¹⁵N in the p1/2–s1/2–d5/2 shell model with a contact force

¹⁵N is modelled as one proton and two neutrons outside an inert ¹²C core, in the finite basis of the orbits 0p1/2, 1s1/2 and 0d5/2 at ε = 0, 3.1 and 3.9 MeV. They interact only through the contact force −C b³ δ(r₁ − r₂), for oscillator orbitals of length b, with C = 80 MeV for pairs of isospin 0 and 50 MeV for isospin 1. Bound the ground-state energy E, the lowest of 76 levels.

Bounds are rounded outwards (lower ones down, upper ones up). Gaps come from the printed numbers.

Diagonal elements of the interaction V, in MeV:
p1/2–p1/2, J = 0, 1: −1.32, −2.12
p1/2–s1/2, J = 0, 1: −2.33, −1.55 (T = 0) and 0, −0.49 (T = 1)
p1/2–d5/2, J = 2, 3: −2.96, −1.69 (T = 0) and 0, −0.79 (T = 1)
s1/2–s1/2, J = 0, 1: −2.03, −3.25
s1/2–d5/2, J = 2, 3: −0.63, −1.59 (T = 0) and −0.60, 0 (T = 1)
d5/2–d5/2, J = 0…5: −2.50, −2.17, −0.57, −1.22, −0.24, −1.90
Between J = 0 pairs in p1/2, s1/2, d5/2, V ≈ [−1.32, −0.73, −1.60; −0.73, −2.03, −0.86; −1.60, −0.86, −2.50].

Average over all determinants of protons (p1/2)¹, neutrons (p1/2)². Pair counts times means of the unrounded V, isospin 0 then 1, are 1.5·(−2.116) + 1.5·(−1.323) for p1/2–p1/2. With Σε = 0, this centroid gives E ≤ −5.15.

H is the sum over 3 pairs of V + (ε₁ + ε₂)/2, whose lowest eigenvalues, with their (J, T), are at least −2.661 (1⁺, 0), −2.373 (0⁺, 1), −1.014 (2⁻, 0) and −0.779 (0⁻, 0). So E ≥ 3·(−2.661) ≥ −7.99.

Minimizing ⟨H⟩ over two-body density matrices that obey necessary conditions gives a lower bound. Coupled to good angular momentum, the matrix has 30 entries, with ⟨T²⟩ ≥ 3/4. D, Q and G require ⟨O†O⟩ ≥ 0 for O = aa, a†a† and a†a, and T1 and T2 require ⟨O†O + OO†⟩ ≥ 0 for a†a†a† and a†a†a, in blocks labelled by the rank, parity and isospin of O. Where a row's optimum clearly violates a block not yet imposed, one is named.
conditions | blocks, largest size | E ≥ | gap | violated eigenvalue | time
D | 16, 3 | −7.55 | 32% | G(3⁻, 0): −0.042 | 20 ms
DQ | 32, 3 | −7.55 | 32% | G(3⁻, 0): −0.042 | 40 ms
DG | 36, 3 | −6.64 | 11% | T2(1/2⁻, 1/2): −0.027 | 40 ms
DQG | 52, 3 | −6.64 | 11% | T2(1/2⁻, 1/2): −0.027 | 50 ms
+T1 | 75, 8 | −6.64 | 11% | T2(1/2⁻, 1/2): −0.027 | 0.1 s
+T2 | 102, 24 | −6.47 | 6.8% | – | 0.3 s
From above, Hartree–Fock (80 ms) gives −5.15 and diagonalization in the better parity sector (33 states, 8 ms) gives −6.18. So −6.47 ≤ E ≤ −6.18 MeV, with the lower bound from the +T2 row, whose own certificate isn't printed. Gaps to that upper bound are shares of 4.29 MeV, the depth of V's lowest eigenvalue.

In the trial state, the DQG certificate's squares make up its gap of 0.46 MeV (D 72%, G 28%). Of its 20 G blocks, these matter most. Listed, from unrounded values, are the lowest eigenvalue at the DQ optimum, the MeV lost if the block is dropped, its squares' value in the trial state, and the main transitions in its leading square.
block | eigenvalue | loss | value | transitions
(1⁺, 0) | −0.03 | 0.17 | 0.03 | 99% d5/2→d5/2
(2⁺, 0) | −0.03 | 0.097 | 0.03 | 59% d5/2→s1/2, 41% s1/2→d5/2
(3⁻, 0) | −0.04 | 0.061 | 0.03 | 95% d5/2→p1/2, 5% p1/2→d5/2
(0⁻, 1) | −0.04 | 0.027 | 0.02 | 94% s1/2→p1/2, 6% p1/2→s1/2
(1⁻, 0) | −0.04 | 0.0093 | 0.01 | 94% s1/2→p1/2, 6% p1/2→s1/2

The orbits' occupations (uncertified), and the number of pairs in the fullest J = 0 isotriplet, with I the total spin:
optimum | p1/2 | s1/2 | d5/2 | pairs | ⟨I²⟩
DQ | 2.35 | 0.23 | 0.43 | 1.50 | −2.7
DQG | 2.57 | 0.14 | 0.29 | 1.49 | 0.2
+T1 | 2.57 | 0.14 | 0.29 | 1.49 | 0.2
+T2 | 2.60 | 0.13 | 0.27 | 1.48 | 0.4
Hartree–Fock | 3.00 | 0 | 0 | 1.50 | 0.8
diagonalization | 2.74 | 0.06 | 0.20 | 1.40 | 0.8
The +T2 optimum is still no state, as an odd number of nucleons has ⟨I²⟩ ≥ 3/4.

With ⟨H⟩ ≤ −6.18 added, the last rung proves that the lowest state has, on average, 2.20 to 2.89 nucleons in p1/2, 0.00 to 0.42 in s1/2 and 0.07 to 0.58 in d5/2. So p1/2 holds at least 0.11 fewer than the 3 of simple filling.